Density inequalities against level counting for Ra

In atomic units and in the continuum, 88 electrons around a fixed charge 88 have H = Σ (pᵢ²/2 − 88/rᵢ) + Σ 1/rᵢⱼ, with 3828 pairs. Bound the lowest energy E.

Final and intermediate bounds are rounded outwards (lower ones down, upper ones up) unless marked ≈, with the constant K rounded down. Gaps come from the printed bounds.

1. No repulsion. The kinetic energy at density ρ is at least K∫ρ^(5/3) (Lieb–Thirring), with K = 2.23 (Frank, Hundertmark, Jex and Nam), and Kρ^(5/3) − Wρ ≥ −cW₊^(5/2) with c = 0.4(0.6/K)^(3/2). Here c ≤ 0.0559. Write 88/r = W + 88/0.46, so that W > 0 only for r < 0.46 and ∫W₊^(5/2) = (5π²/4)·88^(5/2)·√0.46 ≤ 607900. Then E ≥ −0.0559·607900 − 88·88/0.46 ≥ −50820.

2. Screening. By Lieb and Oxford, Σ 1/rᵢⱼ averages at least the Hartree energy D less 1.68∫ρ^(4/3). Since 1.68ρ^(4/3) ≤ 0.06ρ^(5/3) + 0.84²ρ/0.06, that costs 0.84²·88/0.06 ≤ 1035 and leaves K = 2.17, with c ≤ 0.0582. By convexity D ≥ ∫ρu/r − ½∫u′²dr for any u(r) with u(0) = 0.
Take u = 88 − 88(1 − x)² for x = r/0.4 below 1, and u = 88 beyond. Then (88 − u)/r = W, with W = 88(1 − x)²/r inside and W = 0 outside.
½∫u′²dr = (88²·4/3)/0.8 ≤ 12910 and ∫W₊^(5/2) = 4π·(512/693)·88^(5/2)·√0.4 ≤ 426600, so
E ≥ −0.0582·426600 − 12910 − 1035 ≥ −38780.
With u = 88 − 88e^(−6.2r) the potential left over has rW = 88e^(−6.2r).
½∫u′²dr = 88²·6.2/4 ≤ 12010 and ∫W₊^(5/2) = 4π·88^(5/2)·√(π/15.5) ≤ 411000, so
E ≥ −0.0582·411000 − 12010 − 1035 ≥ −36970.

3. Counting levels instead. Without repulsion the electrons fill the shells −3872/n² as 2, 8, 18, 32, 28, and E ≥ −3872·(2 + 8/4 + 18/9 + 32/16 + 28/25) ≥ −35320.

4. A trial state. For this bound, take the filling 1s² 2p⁶ 2s² 3d¹⁰ 3s² 3p⁶ 4f¹⁴ 4s² 4p⁶ 4d¹⁰ 5g¹⁸ 5s² 5p⁶ 5d², which needn't be the atom's own. Average over determinants and drop exchange. By Newton's theorem each pair repels by at most ⟨1/r⟩ of its later member, so each subshell sees a point charge Z* and can be hydrogenic. Within a nodeless one there is a further factor 1 − C(4n, 2n)/16ⁿ, at most 5/8 for 1s, 0.73 for 2p, 0.78 for 3d, 0.81 for 4f and 0.83 for 5g. Some combination of hydrogenic 3d, 4d and 5d is orthogonal to the 3d and 4d already chosen, and serves as 5d with energy at most −Z*²/50; likewise for 2s, 3s, 3p, 4s, 4p, 4d, 5s and 5p.
1s²: Z* = 88 − 5/16 = 87.6875, energy −2·87.6875²/2 ≤ −7689
2p⁶: Z* = 88 − 2 − 2.5·0.73 = 84.175, energy −6·84.175²/8 ≤ −5314
2s²: Z* = 88 − 8 − 0.5 = 79.5, energy −2·79.5²/8 ≤ −1580
3d¹⁰: Z* = 88 − 10 − 4.5·0.78 = 74.49, energy −10·74.49²/18 ≤ −3082
3s²: Z* = 88 − 20 − 0.5 = 67.5, energy −2·67.5²/18 ≤ −506
3p⁶: Z* = 88 − 22 − 2.5 = 63.5, energy −6·63.5²/18 ≤ −1344
4f¹⁴: Z* = 88 − 28 − 6.5·0.81 = 54.735, energy −14·54.735²/32 ≤ −1310
4s²: Z* = 88 − 42 − 0.5 = 45.5, energy −2·45.5²/32 ≤ −129
4p⁶: Z* = 88 − 44 − 2.5 = 41.5, energy −6·41.5²/32 ≤ −322
4d¹⁰: Z* = 88 − 50 − 4.5 = 33.5, energy −10·33.5²/32 ≤ −350
5g¹⁸: Z* = 88 − 60 − 8.5·0.83 = 20.945, energy −18·20.945²/50 ≤ −157
5s²: Z* = 88 − 78 − 0.5 = 9.5, energy −2·9.5²/50 ≤ −3.6
5p⁶: Z* = 88 − 80 − 2.5 = 5.5, energy −6·5.5²/50 ≤ −3.6
5d²: Z* = 88 − 86 − 0.5 = 1.5, energy −2·1.5²/50 = −0.09
The sum is −21790.29, and rounding up, E ≤ −21790.

Result: −35320 ≤ E ≤ −21790. Relative to the trial state's total binding, 21790, the gaps are 133% (Lieb–Thirring), 78.0% (quadratic screening), 69.7% (exponential screening) and 62.1% (bare shells). A numerical mean field gives −23090 (uncertified), 12230 above the lower bound and 1300 below the upper. Steps 1 and 3 bound the same operator, and step 1 is 15500 lower. With its radius retuned it scales as 1/K, so the semiclassical K = 2.871 would give −50820·2.23/2.871 ≈ −39500. Screening wins back 13850, which is less than that loss of 15500.

Second case. Density inequalities against level counting for Bk⁹⁺. 88 electrons around a fixed charge 97 have H = Σ (pᵢ²/2 − 97/rᵢ) + Σ 1/rᵢⱼ, with 3828 pairs.

1. No repulsion. Here c ≤ 0.0559. Write 97/r = W + 97/0.4, so that W > 0 only for r < 0.4 and ∫W₊^(5/2) = (5π²/4)·97^(5/2)·√0.4 ≤ 723100. Then E ≥ −0.0559·723100 − 88·97/0.4 ≥ −61770.

2. Screening. By Lieb and Oxford, Σ 1/rᵢⱼ averages at least the Hartree energy D less 1.68∫ρ^(4/3). Since 1.68ρ^(4/3) ≤ 0.05ρ^(5/3) + 0.84²ρ/0.05, that costs 0.84²·88/0.05 ≤ 1242 and leaves K = 2.18, with c ≤ 0.0578. By convexity D ≥ ∫ρu/r − ½∫u′²dr for any u(r) with u(0) = 0.
Take u = 97 − 9x − 97(1 − x)² for x = r/0.4 below 1, and u = 88 beyond. Then (97 − u)/r = W + 9/0.4, with W = 97(1 − x)²/r inside and W ≤ 0 outside.
½∫u′²dr = (97²·4/3 − 2·9·97 + 9²)/0.8 ≤ 13610 and ∫W₊^(5/2) = 4π·(512/693)·97^(5/2)·√0.4 ≤ 544200, so
E ≥ −0.0578·544200 − 13610 − 88·9/0.4 − 1242 ≥ −48290.
Take u = 97 − 9x − 97(1 − x)⁴ for x = r/0.7 below 1, and u = 88 beyond. Then (97 − u)/r = W + 9/0.7, with W = 97(1 − x)⁴/r inside and W ≤ 0 outside.
½∫u′²dr = (97²·16/7 − 2·9·97 + 9²)/1.4 ≤ 14180 and ∫W₊^(5/2) = 4π·(524288/969969)·97^(5/2)·√0.7 ≤ 526700, so
E ≥ −0.0578·526700 − 14180 − 88·9/0.7 − 1242 ≥ −47000.

3. Counting levels instead. Without repulsion the electrons fill the shells −9409/(2n²) as 2, 8, 18, 32, 28, and E ≥ −(9409/2)·(2 + 8/4 + 18/9 + 32/16 + 28/25) ≥ −42910.

4. A trial state.
1s²: Z* = 97 − 5/16 = 96.6875, energy −2·96.6875²/2 ≤ −9348
2p⁶: Z* = 97 − 2 − 2.5·0.73 = 93.175, energy −6·93.175²/8 ≤ −6511
2s²: Z* = 97 − 8 − 0.5 = 88.5, energy −2·88.5²/8 ≤ −1958
3d¹⁰: Z* = 97 − 10 − 4.5·0.78 = 83.49, energy −10·83.49²/18 ≤ −3872
3s²: Z* = 97 − 20 − 0.5 = 76.5, energy −2·76.5²/18 ≤ −650
3p⁶: Z* = 97 − 22 − 2.5 = 72.5, energy −6·72.5²/18 ≤ −1752
4f¹⁴: Z* = 97 − 28 − 6.5·0.81 = 63.735, energy −14·63.735²/32 ≤ −1777
4s²: Z* = 97 − 42 − 0.5 = 54.5, energy −2·54.5²/32 ≤ −185
4p⁶: Z* = 97 − 44 − 2.5 = 50.5, energy −6·50.5²/32 ≤ −478
4d¹⁰: Z* = 97 − 50 − 4.5 = 42.5, energy −10·42.5²/32 ≤ −564
5g¹⁸: Z* = 97 − 60 − 8.5·0.83 = 29.945, energy −18·29.945²/50 ≤ −322
5s²: Z* = 97 − 78 − 0.5 = 18.5, energy −2·18.5²/50 ≤ −13
5p⁶: Z* = 97 − 80 − 2.5 = 14.5, energy −6·14.5²/50 ≤ −25
5d²: Z* = 97 − 86 − 0.5 = 10.5, energy −2·10.5²/50 ≤ −4.4
The sum is −27459.4, and rounding up, E ≤ −27450.

Result: −42910 ≤ E ≤ −27450. Relative to the trial state's total binding, 27450, the gaps are 125% (Lieb–Thirring), 75.9% (quadratic screening), 71.2% (quartic screening) and 56.3% (bare shells). A numerical mean field gives −29080 (uncertified). Steps 1 and 3 bound the same operator, and step 1 is 18860 lower. With its radius retuned it scales as 1/K, so the semiclassical K = 2.871 would give −61770·2.23/2.871 ≈ −48000. Screening wins back 14770, which is less than that loss of 18860.